He₂³⁺ at a bond length of 15, lowest δg state: from a local energy fitted at a few configurations to a proof

An electron moves around two fixed nuclei on the z axis: A, of charge 2, at z = −7.5, and B, of charge 2, at z = 7.5. Its distances are a from A and b from B. E is the lowest level with angular momentum 2 about the z axis. In atomic units, without the constant Coulomb energy between A and B,
  H = −∇²/2 + V, with V = −2/a − 2/b.
A large variational calculation gives E ≈ −0.355254 (computed), and the continuum for this symmetry starts at 0. The task is to prove a lower bound without a basis set.

Use the prolate spheroidal coordinates λ = (a + b)/15 and μ = (a − b)/15, and let p = λ² − μ², so that λ ≥ 1, −1 ≤ μ ≤ 1 and V = −8λ/(15p). The lowest state is unique and has no nodes beyond those that its symmetry forces, so it is χ times a function of λ and μ that is even in μ, where χ = (x + iy)². As ∇²χ = 0, ∇²(χf) = χΔf, where Δf = ∇²f + 2∇χ·∇f/χ. Then
  |∇λ|² = 4(λ² − 1)/(225p), |∇μ|² = 4(1 − μ²)/(225p), ∇λ·∇μ = 0, Δλ = 8λ/(75p), Δμ = −8μ/(75p).

The local energy of φ = χ exp(−S) is
  W = Hφ/φ = V + ΔS/2 − |∇S|²/2.
For any state ψ of this form, integration by parts gives ⟨ψ|H − W|ψ⟩ = ∫|∇ψ − ψ∇φ/φ|²/2 ≥ 0, so E ≥ inf W (Barta's inequality). Here S must be finite inside the region. It may have cusps, but no kink across a surface, which would add a delta function to W. It is easy to choose the coefficients that maximize the lowest W on a sample of configurations, but that proves nothing, since the optimum tends to push W down wherever it is not sampled. So minimize W numerically to find a counterexample, a simple configuration where W is lower, add it to the sample, and optimize again. The coefficients are rounded one at a time, optimizing the rest again. Rounding can lower W a little. The final bound is a round number just below inf W, and its gap to E comes from the printed numbers. Where W can diverge, the constraint is that its leading coefficient is not negative. Limits are for ε → 0⁺.

Take S = αλ + β(ln(4 + μ) + ln(4 − μ)) + γμ⁴ + δ(1/(1.3 + μ) + 1/(1.3 − μ)), for which
  ∂S/∂λ = α,
  ∂S/∂μ = 4γμ³ − δ/(1.3 + μ)² + δ/(1.3 − μ)² + β/(4 + μ) − β/(4 − μ),
  ΔS = 8αλ/(75p) + 16γμ²(1 − μ²)/(75p) − 32γμ⁴/(75p) + 8δμ/(75p(1.3 + μ)²) + 8δ(1 − μ²)/(225p(1.3 + μ)³) − 8δμ/(75p(1.3 − μ)²) + 8δ(1 − μ²)/(225p(1.3 − μ)³) − 8βμ/(75p(4 + μ)) − 4β(1 − μ²)/(225p(4 + μ)²) + 8βμ/(75p(4 − μ)) − 4β(1 − μ²)/(225p(4 − μ)²).
The last three terms of S were picked by scanning about 10 simple ones, with constants sized from the variational wave function. That scan already optimized S over all configurations, and proved E ≥ −0.3607 with
  S = 5.5λ + 61.1(ln(4 + μ) + ln(4 − μ)) + 1.5μ⁴ − 0.3(1/(1.3 + μ) + 1/(1.3 − μ)).
Here the coefficients are found again from a sample, and the known optimum's gap to E sets how finely to round, and when to stop.

Begin with a sample of typical configurations, drawn at random from the variational wave function and moved to the nearest points of a coarse grid:
  λ = 1.5, μ = 1 (on the axis, 3.8 from B): W = −2α²/225 + 0.064α + 32β/5625 − 64γ/375 − 6656δ/14283 − 0.64
  λ = 1.25, μ = 1 (on the axis, 1.9 from B): W ≈ −1.1852 + 0.11852α + 0.012642β − 0.37926γ − 1.0356δ − (0.094281α)²
  λ = 1.5, μ = 0.5 (7.5 from B): W ≈ −0.4 + 0.04α + 0.00041β + 0.00333γ − 0.00255δ − (0.0745α)² − (0.00367β − 0.0289γ − 0.0724δ)²
  λ = 1.25, μ = 0.5 (5.6 from B): W ≈ −0.508 + 0.0508α + 0.000625β + 0.00508γ − 0.00389δ − (0.0617α)² − (0.00453β − 0.0356γ − 0.0894δ)²
  λ = 1.1, μ = 0.5 (4.5 from B): W ≈ −0.6111 + 0.06111α + 0.0008538β + 0.006944γ − 0.005321δ − (0.0441α)² − (0.005291β − 0.04167γ − 0.1045δ)²
  λ = 1.25, μ = 0 (in the midplane): W = −2α²/625 + 16α/375 − 4β/5625 + 1024δ/98865 − 32/75
The last was added because the fit to the others gave huge coefficients.

Round 1. The best coefficients for the sample are about δ = −3.5, γ = 7.5, β = −21 and α = 4.98, and the lowest W in it is then −0.3149. That is above the computed E, so W must be lower somewhere else.
A counterexample is λ = 1, μ = 0.99 (between A and B, 0.075 from B), where
  W ≈ −26.801 + 2.6801α + 0.34843β − 10.193γ − 26.505δ − (0.012429β − 0.36592γ − 0.96309δ)².
With these coefficients that is −4.59. Add it to the sample.

Round 2. The best coefficients for the sample are about δ = −3.8, γ = 7.7, β = −25 and α = 4.99, and the lowest W in it is then −0.3151. That is above the computed E, so W must be lower somewhere else.
A counterexample is λ = 1, μ = 0.96 (between A and B, 0.30 from B), where
  W ≈ −6.803 + 0.6803α + 0.08183β − 2.213γ − 5.068δ − (0.01201β − 0.3337γ − 0.7971δ)².
With these coefficients that is −3.26. Add it to the sample.

Round 3. The best coefficients for the sample are about δ = −5.3, γ = 8.8, β = −45.7 and α = 4.983, and the lowest W in it is then −0.3159. That is above the computed E, so W must be lower somewhere else.
A counterexample is λ = 1, μ = 0.9 (between A and B, 0.75 from B), where
  W ≈ −2.807 + 0.2807α + 0.02864β − 0.6503γ − 1.247δ − (0.01117β − 0.2749γ − 0.5698δ)².
With these coefficients that is −1.84. Add it to the sample.

Round 4. The best coefficients for the sample are about δ = −3.1, γ = 3.5, β = 3 and α = 5.31, and the lowest W in it is then −0.3415. That is above the computed E, so W must be lower somewhere else.
A counterexample is λ = 1, μ = 0.8 (between A and B, 1.5 from B), where
  W ≈ −1.4815 + 0.14815α + 0.011092β − 0.17446γ − 0.30306δ − (0.0098209β − 0.19309γ − 0.35574δ)².
With these coefficients that is −0.541. Add it to the sample.

Round 5. The best coefficients for the sample are about δ = −0.53, γ = 1.5, β = 48 and α = 5.625, and the lowest W in it is then −0.3540. That is above the computed E, so W must be lower somewhere else.
A counterexample is λ = 1.2, μ = 0.9 (2.3 from B), where
  W ≈ −1.016 + 0.1016α + 0.008638β − 0.1961γ − 0.3762δ − (0.07879α)² − (0.006135β − 0.151γ − 0.3129δ)².
With these coefficients that is −0.3758. Add it to the sample.

Round 6. The best coefficients for the sample are about δ = −0.012, γ = 0.45, β = 50.1 and α = 5.494, and the lowest W in it is then −0.3553.
A counterexample is λ = 1.2, μ = 0.7 (3.8 from B), where
  W ≈ −0.6737 + 0.06737α + 0.002893β − 0.02586γ − 0.05396δ − (0.06416α)² − (0.006235β − 0.09478γ − 0.1746δ)².
With these coefficients that is −0.3678. Add it to the sample.

Round 7. The best coefficients for the sample are about δ = −1.3, γ = 2.8, β = 49.3 and α = 5.66, and the lowest W in it is then −0.3564.
A counterexample is λ = 1.223, μ = 0.84 (2.9 from B), where
  W ≈ −0.82552 + 0.082552α + 0.0057551β − 0.10638γ − 0.18685δ − (0.074679α)² − (0.0063215β − 0.13644γ − 0.25941δ)².
With these coefficients that is −0.3794. Add it to the sample.

Round 8. The best coefficients for the sample are about δ = −0.17, γ = 1.25, β = 60.4 and α = 5.535, and the lowest W in it is then −0.3585.
A counterexample is λ = 1.4, μ = 0.6 (6.0 from B), where
  W ≈ −0.4667 + 0.04667α + 0.001059β − 0.00192γ − 0.01351δ − (0.07303α)² − (0.004575β − 0.05152γ − 0.1052δ)².
With these coefficients that is −0.3607. Add it to the sample.

Round 9. The best coefficients for the sample are about δ = −0.44, γ = 1.89, β = 63.4 and α = 5.54, and the lowest W in it is then −0.3596.
A counterexample is λ = 1.33, μ = 0.9 (3.2 from B), where
  W ≈ −0.73974 + 0.073974α + 0.0056751β − 0.12885γ − 0.24715δ − (0.084425α)² − (0.0049731β − 0.12238γ − 0.25363δ)².
With these coefficients that is −0.3619. Add it to the sample.

Round 10. The best coefficients for the sample are about δ = −0.34, γ = 1.6, β = 61.7 and α = 5.48, and the lowest W in it is then −0.3598.
A counterexample is λ = 1.3, μ = 0.6 (5.3 from B), where
  W ≈ −0.5213 + 0.05213α + 0.001274β − 0.00231γ − 0.01625δ − (0.06791α)² − (0.005018β − 0.05651γ − 0.1154δ)².
With these coefficients that is −0.3605. Add it to the sample.

Round 11. The best coefficients for the sample are about δ = −0.46, γ = 1.86, β = 62.5 and α = 5.53, and the lowest W in it is then −0.3599.
A counterexample is λ = 1.328, μ = 0.87 (3.4 from B), where
  W ≈ −0.7036 + 0.07036α + 0.004952β − 0.1019γ − 0.1851δ − (0.08211α)² − (0.005289β − 0.122γ − 0.2407δ)².
With these coefficients that is −0.3615. Add it to the sample.

Round 12. The best coefficients for the sample are about δ = −0.37, γ = 1.7, β = 62.7 and α = 5.5, and the lowest W in it is then −0.3604.
No configuration is much lower now. With S = 5.5λ + 62.7(ln(4 + μ) + ln(4 − μ)) + 1.7μ⁴ − 0.37(1/(1.3 + μ) + 1/(1.3 − μ)), the inequality W ≥ −0.361, with its denominators cleared, was verified rigorously for all configurations by Bernstein subdivision. That proves E ≥ −0.361, which leaves a gap of 0.0057 to the computed E. This bound is worse than the −0.3607 that the scan had already proved. Without rounding, the lowest W in the sample could reach −0.3603 (computed). So no coefficients can give more than about that, and the rest of the gap needs more terms.